A sum of squares for spinless fermions on a triangle with three tails

The c are fermion operators, and n = c†c. There are N particles. Enclose the lowest eigenvalue E₀ of
  (a) H = −2n₁n₂ − 2n₁n₃ + 2n₁n₄ − 2n₂n₃ + 2n₂n₅ + 2n₃n₆ − (c†₁c₂ + c†₁c₃ + c†₁c₄ + c†₂c₃ + c†₂c₅ + c†₃c₆ + h.c.); N = 4
  (b) H = −n₁n₂ − n₁n₃ − n₁n₄ − n₂n₃ − n₂n₅ − n₃n₆ − (3c†₁c₂ + 3c†₁c₃ + c†₁c₄ + 3c†₂c₃ + c†₂c₅ + c†₃c₆ + h.c.); N = 2

Bounds are rounded outwards (lower ones down, upper ones up). Unless stated otherwise, percentages come from the rounded numbers as printed.

(a) The aim is to write the energy as a constant plus squares A†A, whose means cannot be negative. H is unchanged by complex conjugation and the site permutations (1 2 3)(4 5 6) and (1 2)(4 5). Average the ground state over the group that these generate, and write ≃ between operators that then have equal means. Then H ≃ −6c†₁c₂ − 6c†₁c₄ − 6n₁n₂ + 6n₁n₄. Take
  A₁ = 8c†₃ − 2n₁c†₄ − 2n₂c†₅ + n₃c†₆
    A₁†A₁ = 64 + 4n₁ + 4n₂ − 63n₃ − 4n₁n₄ − 4n₂n₅ − n₃n₆ − (8c†₃c₆ − 16n₁c†₃c₄ − 16n₂c†₃c₅ + 4n₁n₂c†₄c₅ − 2n₁n₃c†₄c₆ − 2n₂n₃c†₅c₆ + h.c.) ≃ 64 − 55n₁ − 16c†₁c₄ − 9n₁n₄ + 64n₁c†₂c₄
  A₂ = c†₁c₄ − c†₂c₅ − c†₃c₂ (a G condition, as squares of one-body operators are called)
    A₂†A₂ = n₂ + n₄ + n₅ − n₁n₄ − n₂n₃ − n₂n₅ + (c†₁c†₂c₄c₃ + c†₁c†₅c₄c₂ + h.c.) ≃ n₁ + 2n₄ − n₁n₂ − 2n₁n₄ + 2c†₁c†₂c₄c₃ + 2c†₁c†₅c₄c₂
  A₃ = 15 − c†₁c₂ − 3c†₂c₁ − 5c†₃c₁ − 4c†₄c₁ − 5c†₆c₃ − 15n₁n₃
    A₃†A₃ = 225 + 50n₁ + n₂ + 25n₃ − 10n₁n₂ − 250n₁n₃ − 16n₁n₄ − 25n₃n₆ − (60c†₁c₂ + 75c†₁c₃ + 60c†₁c₄ + 75c†₃c₆ + 15n₁c†₂c₃ + 12n₁c†₂c₄ + 20n₁c†₃c₄ − 15n₃c†₁c₂ − 5c†₁c†₃c₆c₂ − 15c†₁c†₆c₃c₂ + 20c†₁c†₆c₄c₃ + h.c.) ≃ 225 + 76n₁ − 270c†₁c₂ − 270c†₁c₄ − 260n₁n₂ − 41n₁n₄ − 64n₁c†₂c₄ − 40c†₁c†₂c₄c₃ − 40c†₁c†₅c₄c₂
  A₄ = c†₂c†₅ (a Q condition, as squares of pairs c†c† are called)
    A₄†A₄ = 1 − n₂ − n₅ + n₂n₅ ≃ 1 − n₁ − n₄ + n₁n₄
  (Σn − 4) ≃ −4 + 3n₁ + 3n₄, whose mean is 0
Let W = A₁†A₁ + 20A₂†A₂ + A₃†A₃ + 378A₄†A₄ + 113(Σn − 4), and compare it with the energy term by term:
operator | coefficient in W | in 48H
c†₁c₂ | −270 | −288
c†₁c₄ | −16 − 270 = −286 | −288
n₁n₂ | 20·(−1) − 260 = −280 | −288
n₁n₄ | −9 + 20·(−2) − 41 + 378 = 288 | 288
n₁ | −55 + 20 + 76 + 378·(−1) + 113·3 = 2 | 0
n₁c†₂c₄ | 64 − 64 = 0 | 0
n₄ | 20·2 + 378·(−1) + 113·3 = 1 | 0
c†₁c†₅c₄c₂ | 20·2 − 40 = 0 | 0
c†₁c†₂c₄c₃ | 20·2 − 40 = 0 | 0
1 | 64 + 225 + 378 + 113·(−4) = 215 | 0
So 48H ≃ W − 215 − 2n₁ − n₄ − 18c†₁c₂ − 2c†₁c₄ − 8n₁n₂. As ⟨W⟩ ≥ 0 and products of n's have means in [0, 1] and the other terms in [−½, ½], E₀ ≥ (−215 − 2 − 1 − 9 − 1 − 8)/48 = −59/12 ≥ −4.9167.

For an upper bound, take the state (unnormalized; a ket lists its sites' occupations, and its own creation operators stand in the order of those sites):
  6|111100⟩ + 6|111010⟩ + 6|111001⟩ − 2|110101⟩ − 2|110011⟩ + 2|101110⟩ − 2|101011⟩ + |100111⟩ + 2|011110⟩ + 2|011101⟩ + |010111⟩ + |001111⟩ on sites 1, 2, 3, 4, 5 and 6, with ⟨c†₁c₂⟩ = ⟨c†₁c₃⟩ = ⟨c†₂c₃⟩ = 1/27, ⟨c†₁c₄⟩ = ⟨c†₂c₅⟩ = ⟨c†₃c₆⟩ = 28/135, ⟨n₁n₂⟩ = ⟨n₁n₃⟩ = ⟨n₂n₃⟩ = 116/135, ⟨n₁n₄⟩ = ⟨n₂n₅⟩ = ⟨n₃n₆⟩ = 1/3
This gives −6·(1/27) − 6·(28/135) = −22/15 from the hopping and −6·(116/135) + 6·(1/3) = −142/45 from the interaction. So ⟨H⟩ = −208/45 ≤ −4.6222.

Hence −4.9167 ≤ E₀ ≤ −4.6222, a gap of 20% of the energy that the trial state gains by hopping (1.467). Numerically (uncertified) E₀ ≈ −4.6262, so the lower bound has 99% of the slack. Of the unrounded lower bound's slack in the ground state, in shares rounded to add up, the squares in turn hold 1%, 16%, 6%, 0%, and the leftover terms 77%.

(b) Average as before. Then H ≃ −18c†₁c₂ − 6c†₁c₄ − 3n₁n₂ − 3n₁n₄. Take
  A₁ = c₃ − 2c₄ − 2c₅ − 2c₆ + 2n₁c₄ + 2n₂c₅ + 2n₃c₆ − n₆c₃
    A₁†A₁ = n₃ + 4n₄ + 4n₅ + 4n₆ − 4n₁n₄ − 4n₂n₅ − 5n₃n₆ − (2c†₃c₄ + 2c†₃c₅ + 2c†₃c₆ − 4c†₄c₅ − 4c†₄c₆ − 4c†₅c₆ − 2n₁c†₃c₄ + 4n₁c†₄c₅ + 4n₁c†₄c₆ − 2n₂c†₃c₅ + 4n₂c†₄c₅ + 4n₂c†₅c₆ + 4n₃c†₄c₆ + 4n₃c†₅c₆ − 2n₆c†₃c₄ − 2n₆c†₃c₅ − 4n₁n₂c†₄c₅ − 4n₁n₃c†₄c₆ + 2n₁n₆c†₃c₄ − 4n₂n₃c†₅c₆ + 2n₂n₆c†₃c₅ + h.c.) ≃ n₁ + 12n₄ − 4c†₁c₄ − 8c†₁c₅ + 24c†₄c₅ − 13n₁n₄ + 8n₁c†₂c₄ − 48n₁c†₄c₅ + 8n₄c†₁c₅ + 24n₁n₂c†₄c₅ − 8n₁n₅c†₂c₄
  A₂ = 7c†₁ + 8c†₂ + 8c†₃ + 2c†₄ + 2c†₅ + 2c†₆ − 2n₁c†₄ − 2n₂c†₅ − 2n₃c†₆ + n₄c†₁
    A₂†A₂ = 189 − 53n₁ − 68n₂ − 68n₃ + 11n₄ − 4n₅ − 4n₆ − 11n₁n₄ + 4n₂n₅ + 4n₃n₆ − (56c†₁c₂ + 56c†₁c₃ + 14c†₁c₅ + 14c†₁c₆ + 64c†₂c₃ + 16c†₂c₄ + 16c†₂c₆ + 16c†₃c₄ + 16c†₃c₅ + 4c†₄c₅ + 4c†₄c₆ + 4c†₅c₆ − 16n₁c†₂c₄ − 16n₁c†₃c₄ − 4n₁c†₄c₅ − 4n₁c†₄c₆ − 14n₂c†₁c₅ − 16n₂c†₃c₅ − 4n₂c†₄c₅ − 4n₂c†₅c₆ − 14n₃c†₁c₆ − 16n₃c†₂c₆ − 4n₃c†₄c₆ − 4n₃c†₅c₆ + 8n₄c†₁c₂ + 8n₄c†₁c₃ + 2n₄c†₁c₅ + 2n₄c†₁c₆ + 4n₁n₂c†₄c₅ + 4n₁n₃c†₄c₆ + 4n₂n₃c†₅c₆ − 2n₂n₄c†₁c₅ − 2n₃n₄c†₁c₆ + h.c.) ≃ 189 − 189n₁ + 3n₄ − 352c†₁c₂ − 184c†₁c₅ − 24c†₄c₅ − 3n₁n₄ + 184n₁c†₂c₄ + 48n₁c†₄c₅ − 32n₄c†₁c₂ − 8n₄c†₁c₅ − 24n₁n₂c†₄c₅ + 8n₁n₅c†₂c₄
  A₃ = 9n₃ − 8c†₃c₁ − 6c†₃c₆ − n₃n₆
    A₃†A₃ = 64n₁ + 81n₃ + 36n₆ − 64n₁n₃ − 53n₃n₆ − (72c†₁c₃ − 48c†₁c₆ + 54c†₃c₆ + 48n₃c†₁c₆ − 8n₆c†₁c₃ + h.c.) ≃ 145n₁ + 36n₄ − 144c†₁c₂ − 108c†₁c₄ + 96c†₁c₅ − 64n₁n₂ − 53n₁n₄ − 96n₁c†₂c₄ + 16n₄c†₁c₂
  (Σn − 2) ≃ −2 + 3n₁ + 3n₄, whose mean is 0
Let W = A₁†A₁ + A₂†A₂ + 2A₃†A₃ − 34(Σn − 2):
operator | in W | in 36H
c†₁c₂ | −352 + 2·(−144) = −640 | −648
c†₁c₄ | −4 + 2·(−108) = −220 | −216
n₁n₂ | 2·(−64) = −128 | −108
n₁n₄ | −13 − 3 + 2·(−53) = −122 | −108
n₄ | 12 + 3 + 2·36 − 34·3 = −15 | 0
c†₄c₅ | 24 − 24 = 0 | 0
n₁c†₄c₅ | −48 + 48 = 0 | 0
c†₁c₅ | −8 − 184 + 2·96 = 0 | 0
n₄c†₁c₅ | 8 − 8 = 0 | 0
n₁n₂c†₄c₅ | 24 − 24 = 0 | 0
n₁c†₂c₄ | 8 + 184 + 2·(−96) = 0 | 0
n₁n₅c†₂c₄ | −8 + 8 = 0 | 0
n₁ | 1 − 189 + 2·145 − 34·3 = 0 | 0
n₄c†₁c₂ | −32 + 2·16 = 0 | 0
1 | 189 − 34·(−2) = 257 | 0
So 36H ≃ W − 257 + 15n₄ − 8c†₁c₂ + 4c†₁c₄ + 20n₁n₂ + 14n₁n₄. Thus E₀ ≥ (−257 − 4 − 2)/36 = −263/36 ≥ −7.3056.

For an upper bound, fill the orthogonal orbitals (4, 4, 3, 1, 1, −1) and (0, 0, 2, −1, −1, 4). Then γᵢⱼ = ⟨c†ᵢcⱼ⟩ is the sum of vᵢvⱼ/|v|² over the orbitals v, so γ₁₁ = γ₂₂ = γ₁₂ = 4/11, γ₃₃ = 17/44, γ₄₄ = γ₅₅ = 3/44, γ₆₆ = 3/4, γ₁₃ = γ₂₃ = 3/11, γ₁₄ = γ₂₅ = 1/11, γ₃₆ = 13/44. By Wick's theorem, ⟨nᵢnⱼ⟩ = γᵢᵢγⱼⱼ − γᵢⱼ², so ⟨n₁n₂⟩ = 0, ⟨n₁n₃⟩ = ⟨n₂n₃⟩ = 8/121, ⟨n₁n₄⟩ = ⟨n₂n₅⟩ = 2/121, ⟨n₃n₆⟩ = 49/242. This gives −6·(4/11) − 12·(3/11) − 4·(1/11) − 2·(13/44) = −141/22 from the hopping and −2·(8/121) − 2·(2/121) − 49/242 = −89/242 from the interaction. So ⟨H⟩ = −820/121 ≤ −6.7768.

Hence −7.3056 ≤ E₀ ≤ −6.7768, a gap of 8.3% of the energy that the trial state gains by hopping (6.409). Numerically E₀ ≈ −6.8452, so the lower bound has 87% of the slack. The squares hold 6%, 11%, 18%, and the leftover terms 65%.